Exactly solvable pieces for the SU(3) Heisenberg model on the simplex-decorated square lattice, J = (1, 1, 2/3)

SU(3) spins, each with three colours, sit on the infinite square lattice with every site replaced by a fully connected group of sites, one for each of its bonds. Its 2D cell has four sites (A1 to A4), and A2(0,−1) is A2 shifted by (0,−1) cells. Each cell's eight bonds form three symmetry classes:
class 1, J₁ = 1: A1–A3, A1–A4, A2–A3, A2–A4 (making squares)
class 2, J₂ = 1: A1–A2, A3–A4 (making dimers)
class 3, J₃ = 2/3: A1–A2(0,−1), A3–A4(1,0) (making dimers)
H = Σ J Pᵢⱼ counts each bond once, and Pᵢⱼ swaps two sites' colours. Bound the ground-state energy per site, e.

Decimal bounds are rounded outwards (lower ones down, upper ones up). Gaps and percentages come from the printed numbers.

Let pₖ be the mean of ⟨P⟩ over class k. The classes have 1, 1/2 and 1/2 bonds per site, so e = p₁ + (1/2)p₂ + (1/3)p₃. An operator inequality on a small piece, averaged over its symmetry copies, constrains p₁, p₂ and p₃ in any state. Minimizing e under such constraints gives a lower bound. A piece's sites are numbered as listed. The sum C of all swaps within a set equals Σ (column − row) over the boxes of its Young diagram, which has at most three rows, and subsets' diagrams combine by the Littlewood–Richardson rule. Diagrams are given by row lengths, in the order of the C terms.

Single bonds allow −1 ≤ p₁, p₂, p₃ ≤ 1, so e ≥ −11/6, with the optimum p = (−1, −1, −1).

Stars.
(a) On the three-arm star {A1, A2, A3, A4}, P₁₂+P₁₃+P₁₄ = C(1…4) − C(2…4) has minimum −2, at [2,1,1] [2,1] (C = −2, 0), and next −1, at [3,1] [3] (C = 2, 3). Its bonds 1–3, 1–4 (class 1) and 1–2 (class 2) give 2p₁ + p₂ ≥ −2, which the last optimum's −3 violates.
(b) On the four-arm star {A1, A2, A3, A4, A2(0,−1)}, P₁₂+P₁₃+P₁₄+P₁₅ = C(1…5) − C(2…5) has minimum −2, at [2,2,1] [2,2] (C = −2, 0) and [3,1,1] [3,1] (C = 0, 2), and next −1, at [4,1] [4] (C = 5, 6). Its bonds 1–3, 1–4 (class 1), 1–2 (class 2) and 1–5 (class 3) give 2p₁ + p₂ + p₃ ≥ −2, which the last optimum's −4 violates.
By (a) and (b), e = (1/6)(2p₁ + p₂) + (1/3)(2p₁ + p₂ + p₃) ≥ −1/3 − 2/3 = −1, now at p = (−1/2, −1, 0).

Simplices.
(c) On the tetrahedron {A1, A2, A3, A4}, P₁₂+P₁₃+P₁₄+P₂₃+P₂₄+P₃₄ = C(1…4) has minimum −2, at [2,1,1], and next 0, at [2,2]. Its bonds 1–3, 1–4, 2–3, 2–4 (class 1) and 1–2, 3–4 (class 2) give 4p₁ + 2p₂ ≥ −2, which the last optimum's −4 violates.
By (b) and (c), e = (1/3)(2p₁ + p₂ + p₃) + (1/12)(4p₁ + 2p₂) ≥ −2/3 − 1/6 = −5/6, now at p = (0, −1, −1).

Complete multipartite pieces.
(d) On the square {A1, A2, A3, A4} (opposite corners first), P₁₃+P₁₄+P₂₃+P₂₄ = C(1…4) − C(3,4) − C(1,2) has minimum −2, at [2,1,1] [2] [1,1] (C = −2, 1, −1) and [2,2] [2] [2] (C = 0, 1, 1), up to swapping like groups of sites, and next 0, for example at [2,1,1] [1,1] [1,1] (C = −2, −1, −1). Its four bonds of class 1 give 4p₁ ≥ −2, which the last optimum's 0 satisfies.
They gain nothing, as p = (0, −1, −1) still satisfies both inequalities kept for these pieces. The other is 2p₁ + 2p₂ ≥ −2, from equal weights on the square {A1, A3, A2, A4} (opposite corners first).

Pieces with weighted inner bonds.
(e) On the 5-site piece {A1, A2(0,−1), A2, A3, A4}, 3(P₁₂+P₁₃+P₁₄+P₁₅) + 2(P₃₄+P₃₅+P₄₅) = 3C(1…5) − 3C(2…5) + 2C(3…5) has minimum −6, at [2,2,1] [2,1,1] [1³] (C = −2, −2, −3), [2,2,1] [2,2] [2,1] (C = −2, 0, 0) and [3,1,1] [3,1] [2,1] (C = 0, 2, 0), and next 0. Its bonds 1–4, 1–5, 3–4, 3–5 (class 1), 1–3, 4–5 (class 2) and 1–2 (class 3), counted with their weights, give 10p₁ + 5p₂ + 3p₃ ≥ −6, which the last optimum's −8 violates.
By p₃ ≥ −1 and (e), e = (1/30)p₃ + (1/10)(10p₁ + 5p₂ + 3p₃) ≥ −1/30 − 3/5 = −19/30, now at p = (1/5, −1, −1).

Trial states give upper bounds.
A group of n sites, antisymmetrized in n colours, has P = −1 inside. Between groups of n and m sites with s colours in common, ⟨P⟩ = s/(nm).
Colour {A1, A3} with 1,2 and {A2, A4} with 1,3, and repeat in every cell. Then p₁ = (2 × (−1) + 2 × 1/4)/4 = −3/8, p₂ = 1/4 and p₃ = 1/4, so e ≤ −1/6 < −0.1666.
Colour {A1, A2, A4} with 1,2,3, {A3, A4(1,0)} with 1,2, {A1(0,1), A2(0,1), A4(0,1)} with 1,2,3, {A3(0,1)} with 1 and {A1(0,2), A2(0,2), A3(0,2)} with 1,2,3, and repeat by (1,1) and (1,−2). Then p₁ = (6 × (−1) + 6 × 1/3)/12 = −1/3, p₂ = (3 × (−1) + 3 × 1/3)/6 = −1/3 and p₃ = (−1 + 5 × 1/3)/6 = 1/9, so e ≤ −25/54 < −0.4629.
Random colours have e = 11/18, and the second state gains 29/27 on that.

Each row keeps the pieces above it, except in the last column. Gaps run from the exact fractions above to the −25/54 of the second state, relative to that gain.
pieces added | inequalities kept for these pieces (the strongest for each left side) | e ≥ | gap | e ≥ from these and single bonds
single bonds | 6 | −1.8334 | 128% | −1.8334
stars | 8 | −1.0000 | 50% | −1.0000
simplices | 1 | −0.8334 | 34% | −0.8334
complete multipartite pieces | 2 | −0.8334 | 34% | −1.0834
pieces with weighted inner bonds | 21 | −0.6334 | 16% | −0.6334
The last column also rests on:
  for simplices, e = (1/3)p₃ + (1/4)(4p₁ + 2p₂) ≥ −1/3 − 1/2 = −5/6
  for complete multipartite pieces, e = (1/3)p₃ + (1/8)(4p₁) + (1/4)(2p₁ + 2p₂) ≥ −1/3 − 1/4 − 1/2 = −13/12
Of the inequalities kept in all rows together, 26 aren't printed above, as no bound in the table needs them.

So −0.6334 ≤ e ≤ −0.4629. The second state leaves slack 10/9 in p₃ ≥ −1 and 4/3 in (e). Multiplied by 1/30 and 1/10, that is 22% and 78% of the gap of 23/135. With e ≤ −25/54, single bonds and the lettered inequalities force −0.500 ≤ p₁ ≤ 0.371; p₂ ≤ 0.741; p₃ ≤ 0.112.

Varying J₂ alone needs no new inequality. The bound is then a broken line:
J₂ | optimal p | e ≥
0 to 1 | (−1/2, 2/5, −1) | −5/6 + (1/5)J₂
1 to 2 | (1/5, −1, −1) | −2/15 − (1/2)J₂